Dicke model of 4 + 2 qubits with a diamagnetic term

Qubits with Pauli matrices X, Y, Z form groups of N = 4 and 2, and Σₛ sums over group s. They couple to an untruncated mode through q = a + a† and yₛ = ΣₛXᵢ/√Nₛ. In units of a's quantum,
H = a†a + 0.125Σ₁Zᵢ + 0.75Σ₂Zᵢ + 0.25q² + 0.25qy₁ + 0.5qy₂.
Enclose the ground energy E over all spin sectors, and ⟨q²⟩.

Bounds and percentage ranges are rounded outwards (lower ends down, upper ends up), and product states' energies are rounded up. Gaps and percentage errors come from the printed numbers.

With |A|² = A†A, a†a = |a − a†|²/4 + q²/4 − 1/2, so the commuting coordinates x = (q, y₁, y₂) have the potential xᵀKx/4, with K = [2, 0.5, 1; 0.5, 0, 0; 1, 0, 0]. The qubits' splittings are Δ = 0.25, 1.5. If each group were an oscillator (Holstein–Primakoff), the squared frequencies would be the eigenvalues of diag(1, 0.25, 1.5)(K + diag(0, 0.25, 1.5)), so z³ − 4.3125z² + 3.203125z − 0.046875 = 0 and z ≈ 0.0149, 0.933, 3.36. The unrounded roots estimate E as (Σ√z − 2.75)/2 − 2 ≈ −1.9138. A product state with ⟨X⟩ = 0, 0, and each mode in its best Gaussian state, gives E ≤ −1.7928. Ritz's method on 465 permutation-symmetric states about it gives E ≤ −1.9006, a gain of C ≈ 0.108.

From below, subtract |A|²/4 for one operator A on each mode and each qubit, as if the ground state were a Gaussian in x.
For a: A = (a − a†) + 1.338q + 0.352y₁ + 0.365y₂. Its commutator leaves (1.338 − 1)/2 = 0.169.
For a qubit of group 1: A = −icY + 0.544(X − y₁/√4) + (0.167q + 0.403y₁ − 0.038y₂)/√4. Its own X has the weight 0.544 + (0.403 − 0.544)/4 = 0.50875, so c = 0.25/0.50875 ≈ 0.49140 makes the commutator supply 0.125Z. In the sum over the group, Σ(X − y/√N)² = N − y² and its cross terms cancel, so the group costs 4(c² + 0.544²)/4 ≤ 0.5375.
For a qubit of group 2: A = −icY + 1.276(X − y₂/√2) + (0.423q − 0.092y₁ + 1.221y₂)/√2. Its own X has the weight 1.276 + (1.221 − 1.276)/2 = 1.2485, so c = 1.5/1.2485 ≈ 1.20144, and the cost is 2(c² + 1.276²)/4 ≤ 1.5359.
Let W's rows be the linear forms in x that end each A. What is left of K is
K + diag(0, 0.544², 1.276²) − WᵀW = [0.002938, 0.000639, 0.001493; 0.000639, 0.001159, −0.000834; 0.001493, −0.000834, 0.002666].
That is positive semidefinite, with the nonzero pivots 0.0029, 0.0010, 5.9e-4, so E ≥ 0.169 − 0.5375 − 1.5359 = −1.9044.

With more digits, and with parts of W left out:
restriction | lower bound | gap/C | time
no x in the mode's A (adiabatic) | −2.501 | 5.6 | 10 ms
W diagonal | −2.607 | 6.5 | 10 ms
no q in the qubits' A | −1.972 | 0.66 | 10 ms
no y in the mode's A | −2.122 | 2.1 | 10 ms
no restriction | −1.9030 | 0.022 | 20 ms
The oscillator estimate is too low by 10% to 13% of C.

Re-optimized squares give H + 0.05q² ≥ −1.8573 and H − 0.05q² ≥ −1.954. Subtracting E ≤ −1.9006 and dividing shows 0.866 ≤ ⟨q²⟩ ≤ 1.068 in the ground state, where a's vacuum has 1.

With one thing changed, and C taken afresh in each row:
change | product state's ⟨X⟩ | its energy | oscillator estimate | E | gap/C
mode–qubit couplings × 0.25 | 0, 0 | −1.7928932 | −1.7984156 | [−1.7984048, −1.7984016] | 5.8e-4
× 0.5 | 0, 0 | −1.792893 | −1.815935 | [−1.815724, −1.815668] | 0.0025
× 0.75 | 0, 0 | −1.79289 | −1.84932 | [−1.84781, −1.84741] | 0.0073
× 1.5 | 0.907, 0.712 | −2.086 | unstable | [−2.249, −2.194] | 0.51
× 2 | 0.976, 0.905 | −3.084 | unstable | [−3.205, −3.121] | 2.3
each N × 4 | 0, 0 | −7.7928 | −7.9138 | [−7.9103, −7.9091] | 0.010
each N × 20 | 0, 0 | −39.79289 | −39.91381 | [−39.91302, −39.91268] | 0.0028